Stability against breakup of charges (+2, +2, −1, −1, −2) of masses (10, 10, 10, 1, 1)

Five point charges move in continuous three-dimensional space, with H = Σ pᵢ²/2mᵢ + Σᵢ<ⱼ qᵢqⱼ/rᵢⱼ and ħ = 1. Particles 1 to 5 have charges +2, +2, −1, −1, −2 and masses 10, 10, 10, 1, 1. E is the bottom of the spectrum, at zero total momentum, with identical particles symmetric in space. Labels such as 13 name groups of particles. Is there a bound state, and by how much?

All bounds are rounded outwards (lower ones down, upper ones up), with T rounded up. Percentages come from the printed numbers and, except the first trial function's, are rounded down.

By the HVZ theorem the continuum starts at the lowest breakup into two fragments. A trial energy proves binding only against lower bounds on those. A fragment with no attraction counts as 0, and a pair with attraction −g/r and ν = 1/mᵢ + 1/mⱼ has −g²/(2ν). Triples are bounded below by a verified local energy (Barta) or by their pairs, and quadruples by a splitting into triples. Upper bounds come from Gaussians or from their own breakups. Rounded outwards:
13, 23: g = 2, ν = 0.2, energy −10
14, 24: g = 2, ν = 1.1, energy [−1.8182, −1.8181]
15, 25: g = 4, ν = 1.1, energy [−7.2728, −7.2727]
123: [−10.0165, −10.0000], not shown to be below its pair 13
124: [−1.8210, −1.8181], not shown to be below its pair 14
125: [−8.0524, −8.0287], at least 10% below its pair 15
134, 234: [−10.5023, −10.4838], at least 4.8% below its pair 13
135, 235: [−12.1274, −12.0968], at least 20% below its pair 13
145, 245: [−7.2840, −7.2727], not shown to be below its pair 15
1234: [−12.2399, −11.8181]
1235: [−20.2631, −17.4203]
1245: [−10.9945, −9.8856]
1345, 2345: [−12.2046, −12.0968]

The breakups, up to symmetry, are:
fragments | their charges | energy
134 + 25 | 0, 0 | [−17.7751, −17.7565]
1235 + 4 | +1, −1 | [−20.2631, −17.4203]
145 + 23 | −1, +1 | [−17.2840, −17.2727]
135 + 24 | −1, +1 | [−13.9456, −13.9149]
1345 + 2 | −2, +2 | [−12.2046, −12.0968]
1234 + 5 | +2, −2 | [−12.2399, −11.8181]
123 + 45 | +3, −3 | [−10.0165, −10.0000]
1245 + 3 | +1, −1 | [−10.9945, −9.8856]
125 + 34 | +2, −2 | [−8.0524, −8.0287]
124 + 35 | +3, −3 | [−1.8210, −1.8181]
345 + 12 | −4, +4 | 0
The threshold is in [−20.2631, −17.7565]. If the lowest breakup has oppositely charged fragments, their 1/r tail binds them. So it's enough to get below the breakups whose fragments aren't oppositely charged, which lie at or above −17.7751 (134 + 25).

A first trial function is exp(−Σ aᵢⱼrᵢⱼ²), with a₁₃ = a₂₃ = 6.4, a₁₄ = a₂₄ = 0.14, a₁₅ = a₂₅ = 2.2 and the rest zero. Its kinetic energy is (3/2)Σaν ≈ (3/2)(2 × 6.4 × 0.2 + 2 × 0.14 × 1.1 + 2 × 2.2 × 1.1) ≈ 11.56. Each ⟨1/r⟩ is √(8/(πΩ)), where Ω is the pair's resistance in a network of conductances aᵢⱼ: Ω₁₂ = 0.2288, Ω₁₃ = Ω₂₃ = 0.1353, Ω₁₄ = Ω₂₄ = 3.629, Ω₁₅ = Ω₂₅ = 0.2845, Ω₃₄ = 3.650, Ω₃₅ = 0.3054, Ω₄₅ = 3.799. The potential energy is 4 × 3.336 − 4 × 4.338 − 4 × 0.8377 − 8 × 2.992 + 0.8353 + 2 × 2.888 + 2 × 0.8187 ≈ −23.05. The total, about −11.49, is 43% short of −20.2631.

Sums of such Gaussians, symmetrized and with every aᵢⱼ locally optimized as a random search adds terms, under a growing cap on their widths, give in ball arithmetic the upper bounds U. Margins are relative, and rounded down.
Gaussians | U | margin below −20.2631 | below −17.7565 (no proof) | seconds
1 | −15.06 | −25.7% | −15.2% | 0.07
4 | −17.33 | −14.5% | −2.41% | 0.3
12 | −17.68 | −12.8% | −0.431% | 1.1
35 | −17.7505 | −12.4% | −0.0338% | 2.4
100 | −17.7563 | −12.4% | −0.00113% | 6.1
300 | −18.0173 | −11.1% | 1.46% | 28

U first passes −17.7751 with 300 Gaussians, so the system is bound. But U doesn't get below −20.2631, so no least binding energy is proved. A separate splitting of H into triples gives E ≥ −23.114, so the binding energy is at most 5.36.

In the last trial state (⟨1/r⟩ is rounded so as to raise the energy, and ⟨r⟩ is uncertified):
pairs | qᵢqⱼ | ⟨1/r⟩ | ⟨r⟩ | ⟨r⟩ of the pair alone
12 | +4 | 1.9481 | 0.652 | –
13, 23 | −2 | 5.8807 | 0.398 | 0.150
14, 24 | −2 | 1.1201 | 1.34 | 0.825
15, 25 | −4 | 2.8835 | 0.548 | 0.413
34 | +1 | 1.1136 | 1.32 | –
35 | +2 | 2.0912 | 0.680 | –
45 | +2 | 0.97430 | 1.43 | –
Its potential energy is thus V ≤ −36.034, and its kinetic energy is found to be T ≤ 27.633/m₁ + 27.633/m₂ + 46.220/m₃ + 0.73928/m₄ + 7.1296/m₅. For other masses the same state, best dilated, gives E ≤ −V²/(4T). That proves binding if it's below each breakup whose fragments don't have opposite charges, since a 1/r tail binds any that do. For a fragment of three or more, lighter particles keep the lower bound, and ones f times as heavy at worst multiply it by f. For example:
change | T | E ≤ | those breakups ≥ | verdict
m₁ × 0.8 | 18.709 | −17.350 | −17.776 (134 + 25) | undecided
m₁ × 1.25 | 17.465 | −18.586 | −20.401 (134 + 25) | undecided
m₃ × 0.8 | 19.173 | −16.930 | −17.776 (134 + 25) | undecided
m₃ × 1.25 | 17.094 | −18.989 | −20.401 (134 + 25) | undecided
m₄ × 0.8 | 18.203 | −17.832 | −17.776 (134 + 25) | bound
m₄ × 1.25 | 17.870 | −18.165 | −20.401 (134 + 25) | undecided
m₅ × 0.8 | 19.800 | −16.394 | −16.429 (134 + 25) | undecided
m₅ × 1.25 | 16.592 | −19.564 | −19.392 (134 + 25) | bound
m₁ and m₂ × 0.8 | 19.400 | −16.732 | −17.614 (134 + 25) | undecided
m₁ and m₂ × 1.25 | 16.913 | −19.193 | −20.536 (134 + 25) | undecided